Local-energy lower bounds in the singlet M = 0⁺ sector of charges −1, −1, +2 with masses 1, 1, 6 in a plane

Particles 1, 2 and 3 have charges −1, −1, +2 and masses 1, 1, 6, and move in a continuous plane, with 1/r potentials. The first two are identical, with spin ½. With ħ = 1,
H = p₁²/2 + p₂²/2 + p₃²/12 − 2/r₁ − 2/r₂ + 1/r₁₂,
where r₁ and r₂ are measured from particle 3 and p₃ = −p₁ − p₂.
The singlet M = 0⁺ sector has angular momentum 0, even parity under reflection and symmetry in the positions of 1 and 2. Its continuum starts at E∞ = −48/7, the 1s energy of the pair (1, 3), whose reduced mass is 6/7. Bound the bottom E₁ of its spectrum from below without knowing any higher level, with gaps relative to the binding energy B = E∞ − E₁.

Bounds and the final range are rounded outwards (lower ends down, upper ends up). Gaps come from the printed numbers.

Barta's inequality. Take φ = exp(−S), which needn't be normalizable. Writing ψ = φf gives ⟨H⟩ = ∫ |φ|² Σᵢ|∇ᵢf|²/(2mᵢ) + ⟨Hφ/φ⟩, so E₁ is at least the infimum of the local energy Hφ/φ = V + Σᵢ(ΔᵢS − |∇ᵢS|²)/(2mᵢ). The poles of the potential V cancel if S's slope in each distance is exactly that pair's reduced mass times its attraction, divided by ½ (in a plane), here (6/7) × 2/0.5 and −0.5 × 1/0.5. That gives S₀ = (24/7)r₁ + (24/7)r₂ − r₁₂ and, with θᵢ the angle at particle i,
Hφ/φ = −103/7 + (24/7) cos θ₁ + (24/7) cos θ₂ − (96/49) cos θ₃.
This is least on a straight line, since a stationary triangle would need all three cosines' coefficients to share a strict sign. With particle 1, 2 or 3 in the middle it is −817/49, −817/49 or −289/49, so E₁ ≥ −817/49. Dropping the repulsion and p₃² gives −16, which is better. From above, 145 Hylleraas terms give E₁ ≤ −10.1631, which sets the scale B ≈ 3.306.

Cubic corrections. Take S = S₀ + P/(ℓ² + r₁² + r₂²) with ℓ = 0.7, where the cubic P leaves those slopes unchanged wherever two particles meet. Hφ/φ is concave in P, so the best P solves a convex problem. Its terms were dropped one at a time, always the one least missed on a sample of triangles. The table admits them in the reverse order, and gives the best bound so far:
term added | E₁ ≥ | gap/B
r₁₂² | −817/49 | 2.0
(r₁ + r₂)(r₁r₂ − r₁₂²) | −14.64 | 1.4
(r₁³ + r₂³) | −12.87 | 0.82
r₁₂³ | −12.86 | 0.82
[r₁r₂(r₁ + r₂ − r₁₂) + r₁₂(r₁² + r₂²)/2] | −12.43 | 0.69
(r₁² + r₂²) | −12.37 | 0.67
With all the terms, ℓ = 0.1 gives −13.7, ℓ = 0.3 gives −12.78 and ℓ = 2 gives −13.21.

Certificates. Clearing denominators turns Hφ/φ − E into a polynomial of degree 11, and its Bernstein coefficients are checked to be nonnegative on boxes of size and shape that cover all triangles, however large. With P's coefficients rounded, which can cost a little,
P = 0.56r₁₂² − 0.46(r₁ + r₂)(r₁r₂ − r₁₂²) proves E₁ ≥ −14.66;
P = 0.6r₁₂² − 0.67(r₁³ + r₂³) − 0.22(r₁ + r₂)(r₁r₂ − r₁₂²) proves E₁ ≥ −12.9;
P = 0.59r₁₂² − 1.3(r₁³ + r₂³) − 0.57r₁₂³ − 0.84(r₁ + r₂)(r₁r₂ − r₁₂²) + 1.1[r₁r₂(r₁ + r₂ − r₁₂) + r₁₂(r₁² + r₂²)/2] proves E₁ ≥ −12.44. On a few triangles, the local energy of S₀ compares as follows with that for the last P, whose three parts use the unrounded slopes:
r₁, r₂, r₁₂ | Hφ/φ for S₀ | S's three slopes | V | terms linear in S | quadratic term | Hφ/φ
0.2, 0.4, 0.2 | −16.7 | 3.34, 2.78, −0.433 | −10.0 | 12.0 | −13.0 | −11.0
0.2, 0.4, 0.4 | −11.3 | 3.33, 2.81, −0.0962 | −12.5 | 12.7 | −11.2 | −11.0
0.2, 1, 0.8 | −16.7 | 3.50, 1.97, 0.186 | −10.75 | 11.59 | −10.28 | −9.44
0.2, 1, 1.2 | −5.9 | 3.58, 2.02, 0.127 | −11.167 | 11.343 | −9.377 | −9.201
0.4, 0.6, 0.8 | −8.9 | 3.12, 2.51, 0.204 | −7.1 | 5.1 | −9.9 | −11.9
0.4, 2, 2 | −11.2 | 3.62, 1.89, 0.0735 | −5.5 | 5.7 | −10.0 | −9.8

What holds the cubic bound down at ℓ = 0.7. The dual optimum (uncertified) is a distribution over the triangles where Hφ/φ is least, here with r₁ ≤ r₂. Each row merges nearby triangles and shows the heaviest:
weight | r₁, r₂, r₁₂
42% | 0.439, 0.439, 0.778
32% | 0.158, 0.158, ≈ 0 (flat)
19% | infinitely large, as ≈ 0 : 1.00 : 1.00 (flat)
7% | ≈ 0, 0.340, 0.340 (flat)
< 1% | all others

Higher degrees. Take S = S₀ + P/(ℓ² + r₁² + r₂²)ⁿ, with P of degree 2n + 1 and ℓ from a coarse scan:
n | coefficients | ℓ | E₁ ≥ | gap/B | seconds
1 | 6 | 0.7 | −12.37 | 0.67 | 0.3
2 | 23 | 0.5 | −10.605 | 0.13 | 1
3 | 55 | 0.3 | −10.275 | 0.034 | 6
4 | 106 | 0.2 | −10.2047 | 0.013 | 20
So −10.2047 ≤ E₁ ≤ −10.1631. The binding energy lies between 3.3059 and 3.3476.